Local energies of the spin-½ XXZ comb

Each cell n ∈ ℤ has spins aₙ and bₙ of length ½ (ħ = 1), and

H = Σₙ [aˣₙaˣₙ₊₁ + aʸₙaʸₙ₊₁ + 1.5 aᶻₙaᶻₙ₊₁ − 0.5 (aˣₙbˣₙ + aʸₙbʸₙ) − 0.75 aᶻₙbᶻₙ].

Bound the ground-state energy per cell, e, by Barta's inequality with Jastrow functions.

Bounds are rounded outwards (lower ones down, upper ones and ⟨H⟩ up). Gaps come from the printed bounds.

Turning a₁, b₁, a₃, b₃, … by π about z leaves no positive off-diagonal element. The ground state is then nonnegative, so for any ψ > 0, e is an average of the local energy Hψ/ψ per cell over configurations, and at least its minimum. A pattern lists the sites in the order a₁, b₁, a₂, … and repeats.

For ψ = 1 the local energy is 0.1875 on ↑↑, 0.3125 on ↑↓, 0.25 on ↑↑↑↓, −1 on ↑↑↓↑, −1.0625 on ↑↑↓↓ and −0.9375 on ↑↓↓↑, and a search of all patterns finds nothing lower than −1.0625.

For ψ = Πₙ u^(2 aᶻₙbᶻₙ) v^(2 aᶻₙaᶻₙ₊₁) w^(2 bᶻₙaᶻₙ₊₁) t^(2 bᶻₙbᶻₙ₊₁), lowering aᶻₙ and raising aᶻₙ₊₁ multiplies ψ by u^(−2bᶻₙ + 2bᶻₙ₊₁) v^(−2aᶻₙ₋₁ + 2aᶻₙ₊₂) w^(−2bᶻₙ₋₁ + 2bᶻₙ); lowering aᶻₙ and raising bᶻₙ, by v^(−2aᶻₙ₋₁ − 2aᶻₙ₊₁) w^(−2bᶻₙ₋₁ + 2aᶻₙ₊₁) t^(2bᶻₙ₋₁ + 2bᶻₙ₊₁) (with the values before the move).

pattern | local energy | at u = 13/11, v = 8/11, w = 14/15, t = 13/15
↑↑ | 0.1875 | 0.1875
↑↓ | 0.5625 − 0.25v⁻²w²t⁻² | 0.0143
↑↑↑↓ | 0.375 − 0.125v⁻²t² | 0.1975
↑↑↓↑ | −0.375 − 0.125v²t⁻² − 0.5v² | −0.7275
↑↑↓↓ | −0.5625 − 0.5u⁻²v²w² | −0.7274
↑↓↓↑ | −0.1875 − 0.25v²w⁻²t² − 0.5u²v²w⁻² | −0.7255
↑↑↑↓↓↑↓↑ | 0.03125 − 0.125(v⁻² + u²v⁻²w⁻²) − 0.0625(w⁻²t² + t⁻²) | −0.7211
↑↓↑↓↓↑↓↑ | −0.0625 − 0.25u²v⁻² | −0.7227

Each piece of the local energy depends on at most seven consecutive spins, so a configuration is a path through overlapping words, and the lowest is a cycle. The table shows a few, including the lowest from a search of them all, the pattern ↑↑↓↑, so e ≥ −0.7275.

A matrix-product state of bond dimension 32 gives e ≤ −0.666. Each row below optimizes one factor for every product of z components of its type and of even degree. Distances count places in the order above. The factors printed above were simplified, so a row of the same type can do better. A gap is the distance to −0.666 as a fraction of |e| ≈ 0.666.

products | factors | e ≥ | gap | some lowest patterns | ⟨H⟩ in ψ | time
pairs, distance ≤ 1 | 2 | −1.002 | 50% | ↑↑↓↓, ↑↑↓↓↑↓↓↑, ↑↑↓↑↑↑↓↓↑↓↓↓ | −0.377 | 0.01 s
pairs, distance ≤ 2 | 4 | −0.726 | 9.0% | ↑↑↓↓, ↑↓↓↑, ↑↑↑↓↓↑↓↑ | −0.533 | 0.02 s
pairs, distance ≤ 3 | 6 | −0.702 | 5.4% | ↑↑↓↓, ↑↓↓↓, ↑↑↓↓↓↑↑↓ | −0.547 | 0.04 s
pairs, distance ≤ 4 | 8 | −0.694 | 4.2% | ↑↑↓↓, ↑↓↓↑, ↑↑↓↓↓↑↑↓ | −0.566 | 0.08 s
pairs, distance ≤ 5 | 10 | −0.692 | 3.9% | ↑↑↓↓, ↑↓↓↑, ↑↑↓↓↓↑↑↓ | −0.564 | 0.2 s
pairs, distance ≤ 6 | 12 | −0.682 | 2.4% | ↑↑↓↓, ↑↓↓↑, ↑↑↑↓↓↑↓↓↑↑↓↓ | not computed | 1 s
degree ≤ 4, distance ≤ 3 | 8 | −0.701 | 5.3% | ↑↑↓↓, ↑↓↓↑, ↑↓↓↓ | −0.547 | 0.06 s
degree ≤ 4, distance ≤ 4 | 16 | −0.689 | 3.5% | ↑↑↓↓, ↑↓↓↑, ↑↑↑↓↓↑↓↓ | −0.586 | 0.2 s

So local energies and that state give −0.682 ≤ e ≤ −0.666. The lower bound comes from the optimized factors of the row “pairs, distance ≤ 6”, by a separate certificate that is not printed. For comparison, locally translation-invariant density matrices on eight spins give e ≥ −0.682 (0.3 s).